Slowest relaxation of a stirred mixture of 3 species

N particles react by
2A ⇌ 2B, k = 1 forward, 1 back
A + B ⇌ A + C, k = 3 forward, 1 back
A + C ⇌ 2C, k = 3 forward, 1 back
2B ⇌ B + C, k = 3 forward, 1 back
at rates k·nn′/N, or k·n(n − 1)/N for like reactants. Bound the master equation's least nonzero decay rate Δ, over all compositions, as N → ∞.

All bounds are rounded outwards (lower ones down, upper ones up). The percentage width comes from the printed bounds.

Write dp/dt = −Hp/N. Detailed balance holds at A:B:C = 1:1:3, so H is similar to a sum of positive terms hᵢⱼ, one for each pair of particles. Two particles: H = [[2,−2,0], [−2,8,−1], [0,−6,1]] on AA,BB,BC; H = [[3,−1,0], [−3,4,−2], [0,−3,2]] on AB,AC,CC. So a pair term has norm at most 9.275.

Upper bounds. The fractions obey a′ = −2a² − 3ac + 2b² + c², b′ = 2a² − 3ab + ac − 5b² + bc, c′ = 3ab + 2ac + 3b² − bc − c². Near an equilibrium, linear observables are eigenfunctions up to an error of order 1/√N, so each nonzero eigenvalue x of the linearized dynamics is at least Δ. Its matrix is minus the Jacobian. For example, by composition A:B:C,
1:1:3 has [[13,−4,−3], [−4,10,−2], [−9,−6,5]]/5, x(5x² − 28x + 38) = 0, so Δ ≤ (14 − √6)/5 ≤ 2.3102.

Lower bounds. H² sums products of pair terms that coincide (≥ 0), share one particle (T) or are disjoint (R ≥ 0). If T + tR ≥ κH for n particles and some fixed t, averaging over the n-subsets of N particles gives T + tR(n − 3)/(N − 3) ≥ κH(N − 2)/(n − 2). For large N the left side is at most H², so Δ ≥ κ/(n − 2). For n = 3, κ is the least generalized eigenvalue away from the zero mode. On the class of connected states on which H acts:
AAA,AAB,AAC,ABB,ABC,ACC,BBB,BBC,BCC,CCC: H = [[6,0,0,−2,0,0,0,0,0,0], [0,8,−2,0,0,0,−6,0,0,0], [0,−6,10,0,0,−2,0,−2,0,0], [−6,0,0,14,−2,0,0,0,0,0], [0,0,0,−12,8,−2,0,0,−2,0], [0,0,−6,0,−3,10,0,0,0,−6], [0,−2,0,0,0,0,24,−2,0,0], [0,0,−2,0,0,0,−18,10,−2,0], [0,0,0,0,−3,0,0,−6,4,0], [0,0,0,0,0,−6,0,0,0,6]], T = [[24,0,0,−20,2,0,0,0,0,0], [0,56,−22,0,0,2,−132,12,0,0], [0,−66,70,0,6,−28,72,−20,0,12], [−60,0,0,134,−28,4,0,0,2,0], [36,0,12,−168,56,−22,0,12,−12,6], [0,18,−84,36,−33,94,0,12,6,−60], [0,−44,8,0,0,0,402,−50,4,0], [0,36,−20,0,6,4,−450,64,−10,0], [0,0,0,18,−18,6,108,−30,10,0], [0,0,36,0,9,−60,0,0,0,42]], κ = −2.314
That proves nothing.

Lower bounds on Δ as n grows. Knabe's version uses only the n-particle gap ε and the pair term's norm, and the other columns are κ/(n − 2):
n | largest matrix | gap ε of H ≥ | Knabe (ε − 9.275)/(n − 2) | t = 0 | t = 1 | t = 100 | seconds
3 | 10 | 1.734 | none | fails (≈ −2.3) | fails (≈ −2.3) | fails (≈ −2.3) | 0.01
4 | 15 | 3.4 | none | fails (≈ −0.63) | fails (≈ −0.16) | 1.58 | 0.01
5 | 21 | 5.261 | none | fails (≈ −0.070) | 0.467 | 2.261 | 0.02
7 | 36 | 9.47 | 0.039 | 0.368 | 1.02 | 2.289 | 0.02
10 | 66 | 16.45 | 0.896 | 0.618 | 1.43 | 2.299 | 0.04
15 | 136 | 28.38 | 1.46 | 0.774 | 1.75 | 2.3040 | 0.09
25 | 351 | 51.88 | 1.85 | 0.877 | 2.00 | 2.3068 | 0.6

So 2.3068 ≤ Δ ≤ 2.3102, a width of 0.15% of the upper bound. A worst state (uncertified) at n = 25, t = 100 has mean composition 19:22:59%, against 20:20:60% for the best equilibrium above.